The vertical singlet–triplet gap of [CH₂CHCHOH]⁺, by partitioning

C₃H₅O⁺ is the planar all-trans zigzag CH₂–CH–CH–OH, numbered 1 to 4 in that order. Its chain bonds lie in the yz plane at ±30° to +y, with the even atoms towards +z, and all its angles are 120°, with the zigzag continued by the H on O4. It has C1–C2 = 1.36, C2–C3 = 1.41, C3–O4 = 1.27, C–H = 1.09 and O–H = 0.97 Å. Ĥ is the Coulomb Hamiltonian of 4 π electrons (26 more are frozen) in 4 orbitals: π₁² π₂² of Hartree–Fock (RHF) in cc-pVDZ, and the 2 virtual π combinations closest to the STO-3G space. Its rounded integrals define a finite-basis problem, not the continuum one. Energies are in mEh, with totals counted from E(RHF) = −191.107 Eh. The Fock levels are π₁ −845 (74% on O4), π₂ −615 (52% on C2), π₃ −107 (48% on C3) and π₄ 122 (44% on C2). Percentages are uncertified weights of orbitals on atoms and, below, of vectors in excitations i → a of the RHF determinant (only the largest are listed). The active orbitals are then relaxed to minimize the mean energy of the two states below (CASSCF), and keep their names.

Bound G = E(triplet) − E(singlet) between the lowest states of each spin in these orbitals (labels in Cs), from growing sets of perturbatively selected configurations. Bounds are rounded outwards. Widths are taken from the printed bounds; other table entries, intermediate steps and diagnostics use unrounded values.

As an exception, the bounds on G come from the printed bounds on the two energies. The Ritz bound U is rounded up.

Each set starts from the heaviest configuration in its spin's lowest state, as found by an untimed diagonalization. The kept configurations give a Ritz bound U, with residual r. Replacing Ĥ's block among the others by anything smaller gives a lower bound, as a small Schur complement. Two choices are a flat floor q, and a scaled diagonal U + κ(D − U), with D each configuration's mean energy. The best q and κ are found from that whole block, and proved by Cholesky factorizations. For small r, the scaled bound is usually about U − e₂/κ, where e₂ = Σr²/(D − U) is the second-order correction.

The singlet (20 ¹A′ states) starts from RHF's occupations. Its largest second-order terms are 10.1 (π₂² → π₃²), 6.04 (π₁² → π₃²) and 5.39 (π₁² → π₃ π₄). With a residual norm of 193.12 and q = 253, the flat bound is 127.43 − √(125.57² + 193.12²) ≈ −103.0.
kept | ms | U | ‖r‖ | q | flat bound | e₂ | κ | scaled bound | state that limits κ
1 | 3 | 1.9 | 193 | 253 | −103.0 | 31.3 | 0.45 | −59.5 | 32% π₂ → π₃
2 | 3 | −8.0 | 185 | 258 | −112.0 | 24.2 | 0.51 | −55.6 | 35% π₁ π₂ → π₃²
3 | 3 | −13.0 | 170 | 265 | −106.4 | 19.7 | 0.52 | −53.0 | 38% π₁ → π₃
5 | 4 | −24.7 | 127 | 284 | −76.7 | 11.0 | 0.54 | −45.7 | 37% π₁ → π₃
7 | 5 | −27.7 | 115 | 285 | −76.0 | 8.29 | 0.61 | −42.6 | 41% π₁ → π₃
9 | 5 | −32.3 | 86.0 | 400 | −50.1 | 4.30 | 0.62 | −39.6 | 45% π₁ → π₃
With 7 kept, the scaled bound is 6.0 under the uncertified −36.575, and the flat one 39. Plain U − e₂ is no bound: with 1 kept it gives −29.4, above that −36.575.

The triplet (15 ³A′ states) starts from π₂ → π₃. Its largest second-order terms are 79.3 (π₂ → π₄), 4.54 (π₁ → π₄) and 4.33 (π₁ π₂ → π₃ π₄). With a residual norm of 249.33 and q = 315, the flat bound is 248.08 − √(66.92² + 249.33²) ≈ −10.1.
kept | ms | U | ‖r‖ | q | flat bound | e₂ | κ | scaled bound | state that limits κ
1 | 2 | 181.2 | 249 | 315 | −10.1 | 102 | 0.44 | 35.6 | 62% π₁ → π₃
2 | 2 | 111.6 | 162 | 321 | 23.1 | 20.6 | 0.53 | 74.9 | 51% π₁ → π₃
3 | 3 | 106.0 | 139 | 321 | 36.7 | 16.5 | 0.54 | 76.8 | 52% π₁ → π₃
4 | 4 | 103.6 | 129 | 337 | 43.4 | 12.7 | 0.63 | 83.4 | 70% π₁ → π₃
5 | 4 | 101.6 | 122 | 337 | 47.6 | 10.2 | 0.63 | 85.3 | 70% π₁ → π₃
9 | 2 | 95.2 | 64.7 | 360 | 77.7 | 3.42 | 0.76 | 90.3 | 69% π₁ → π₃
With 5 kept, the scaled bound is 6.5 under the uncertified 91.773, and the flat one 44.

Row by row, with the better lower bound, G lies in [33.7, 240.7], [82.9, 167.2], [89.8, 159.0], [108.1, 149.3], [113.0, 144.2] and [122.6, 134.8]. The last is [3.33, 3.67] eV, with a width of 9.5% of the uncertified |G| = 128.3 mEh. In this space the singlet is lower, as row 1 is the first to show.

Varying C3–O4, with new orbitals and 45% to 60% kept:
C3–O4 | singlet | energy | triplet | energy | G
1.10 Å | ¹A′, 94% RHF's occupations | [4.0, 10.8] | ³A′, 84% π₂ → π₃ | [144.8, 148.8] | [134.0, 144.8]
1.27 Å | ¹A′, 95% RHF's occupations | [−39.6, −32.3] | ³A′, 87% π₂ → π₃ | [90.3, 95.2] | [122.6, 134.8]
1.40 Å | ¹A′, 95% RHF's occupations | [−15.8, −10.4] | ³A′, 91% π₂ → π₃ | [103.5, 110.9] | [113.9, 126.7]